A waveguide of width 3 with three bulges

x | 0 | 6 | 10 | 12 | 14 | 17 | 18 | 20 | 23 | 24 | 28 | 29
ceiling | 3 | 6 | 4 | 4 | 6 | 5 | 5 | 4 | 6 | 6 | 4 | 3
floor | 0 | 0 | 0 | 0 | 0 | 0 | 0 | 0 | 0 | 0 | 0 | 0

Two hard walls run straight between these heights, and level beyond them. Bound the eigenvalues λₙ of −∇² below the continuum.

Bounds are rounded outwards (lower ones down, upper ones up), and all levels with the potential V are rounded down. Gaps and percentages come from the printed numbers.

The continuum's edge is π²/9 = 1.096623. A cross-section of width w costs at least V = π²/w², so the lowest level of −f″ + Vf is a lower bound. Trial states f(x) times the local transverse ground state instead see W = V + (π²(a² + ab + b²)/3 + (a − b)²/4)/w², where a and b are the floor's and ceiling's slopes. So every level of −f″ + Wf is an upper bound (Born–Huang).

x | w | a, b | Ww²
0 to 6 | 3 to 6 | 0, 1/2 | 13π²/12 + 1/16 = 10.75
6 to 10 | 6 to 4 | 0, −1/2 | 13π²/12 + 1/16 = 10.75
10 to 12 | 4 | 0, 0 | π² = 9.870
12 to 14 | 4 to 6 | 0, 1 | 4π²/3 + 1/4 = 13.41
14 to 17 | 6 to 5 | 0, −1/3 | 28π²/27 + 1/36 = 10.26
17 to 18 | 5 | 0, 0 | π² = 9.870
18 to 20 | 5 to 4 | 0, −1/2 | 13π²/12 + 1/16 = 10.75
20 to 23 | 4 to 6 | 0, 2/3 | 31π²/27 + 1/9 = 11.44
23 to 24 | 6 | 0, 0 | π² = 9.870
24 to 28 | 6 to 4 | 0, −1/2 | 13π²/12 + 1/16 = 10.75
28 to 29 | 4 to 3 | 0, −1 | 4π²/3 + 1/4 = 13.41

At the energy edge − κ², the solution that decays on the left starts with f′/f = κ. By Sturm, a level lies lower exactly if f has a node or ends with f′/f < −κ. In unit steps, integrate with each step's least V at κ = 0.86, and with its largest W at κ = 0.78. The integration carries unrounded values.

to x | w there | least V | f′/f | largest W | f′/f
1 | 7/2 | 0.806 | 0.715 | 1.195 | 0.829
2 | 4 | 0.617 | 0.575 | 0.878 | 0.677
3 | 9/2 | 0.487 | 0.451 | 0.672 | 0.519
4 | 5 | 0.395 | 0.338 | 0.531 | 0.371
5 | 11/2 | 0.326 | 0.229 | 0.430 | 0.226
6 | 6 | 0.274 | 0.116 | 0.356 | 0.071
7 | 11/2 | 0.274 | 0.028 | 0.356 | −0.063
8 | 5 | 0.326 | −0.003 | 0.430 | −0.131
9 | 9/2 | 0.395 | 0.034 | 0.531 | −0.102
10 | 4 | 0.487 | 0.154 | 0.672 | 0.079
11 | 4 | 0.617 | 0.345 | 0.617 | 0.188
12 | 4 | 0.617 | 0.443 | 0.617 | 0.264
13 | 5 | 0.395 | 0.334 | 0.838 | 0.467
14 | 6 | 0.274 | 0.185 | 0.536 | 0.353
15 | 17/3 | 0.274 | 0.084 | 0.320 | 0.126
16 | 16/3 | 0.307 | 0.031 | 0.361 | −0.006
17 | 5 | 0.347 | 0.020 | 0.411 | −0.086
18 | 5 | 0.395 | 0.056 | 0.395 | −0.200
19 | 9/2 | 0.395 | 0.089 | 0.531 | −0.197
20 | 4 | 0.487 | 0.197 | 0.672 | −0.029
21 | 14/3 | 0.453 | 0.244 | 0.715 | 0.187
22 | 16/3 | 0.347 | 0.188 | 0.525 | 0.189
23 | 6 | 0.274 | 0.086 | 0.402 | 0.084
24 | 6 | 0.274 | 0.001 | 0.274 | −0.134
25 | 11/2 | 0.274 | −0.085 | 0.356 | −0.318
26 | 5 | 0.326 | −0.126 | 0.430 | −0.559
27 | 9/2 | 0.395 | −0.102 | 0.531 | −1.149
28 | 4 | 0.487 | 0.026 | 0.672 | node
29 | 3 | 0.617 | 0.259 | 1.490 | –

The first ends above −0.86 with no node, so no level is below 0.3570. The second has a node, so λ₁ ≤ 0.4883. These and finer steps give these levels, where with V only the first is a bound:

step | levels with V | with W
1 | 0.3731, 0.4028, 0.4316, 0.5958, 0.6767, 0.7769, 0.9250, 1.0392 | 0.4831, 0.5124, 0.5323, 0.7502, 0.8296, 0.9474, 1.0699
1/4 | 0.3962, 0.4255, 0.4518, 0.6302, 0.7113, 0.8107, 0.9601, 1.0753 | 0.4508, 0.4788, 0.5019, 0.7081, 0.7832, 0.8951, 1.0282
1/32 | 0.4036, 0.4329, 0.4585, 0.6407, 0.7221, 0.8217, 0.9709, 1.0853 | 0.4423, 0.4702, 0.4942, 0.6960, 0.7706, 0.8815, 1.0163

Cutting off a lead 1.5 widths down with a Robin wall of coefficient κ leaves a tail that costs at least its threshold minus κ². So λₙ is at least the smaller of that and the cut region's n-th level, which finite elements bound by Lehmann–Goerisch. The same functions, with tails that decay at the rate κ, give upper bounds. Binding is the edge minus the upper bound.

n | κ | lower | upper | binding/edge | gap/binding
1 | 0.8168 | 0.429290 | 0.429293 | 60.9% | 0.00045%
2 | 0.7991 | 0.457784 | 0.457785 | 58.3% | 0.00016%
3 | 0.7845 | 0.480915 | 0.480916 | 56.1% | 0.00016%
4 | 0.6516 | 0.671938 | 0.671942 | 38.7% | 0.00094%
5 | 0.5865 | 0.752553 | 0.752556 | 31.4% | 0.00087%
6 | 0.489 | 0.857392 | 0.857396 | 21.8% | 0.0017%
7 | 0.3382 | 0.982158 | 0.982163 | 10.4% | 0.0044%
8 | 0.01937 | 1.096240 | 1.096247 | 0.034% | 1.9%

Neumann cuts at x = 0 and 29 leave level 9 at or above 1.241, so exactly eight levels lie below the edge. Of the binding energies of the first seven, in steps of 1/32, V gives 104%, 104%, 104%, 107%, 109%, 115% and 110%, and W gives 98%, 98%, 98%, 94%, 95%, 90% and 70%.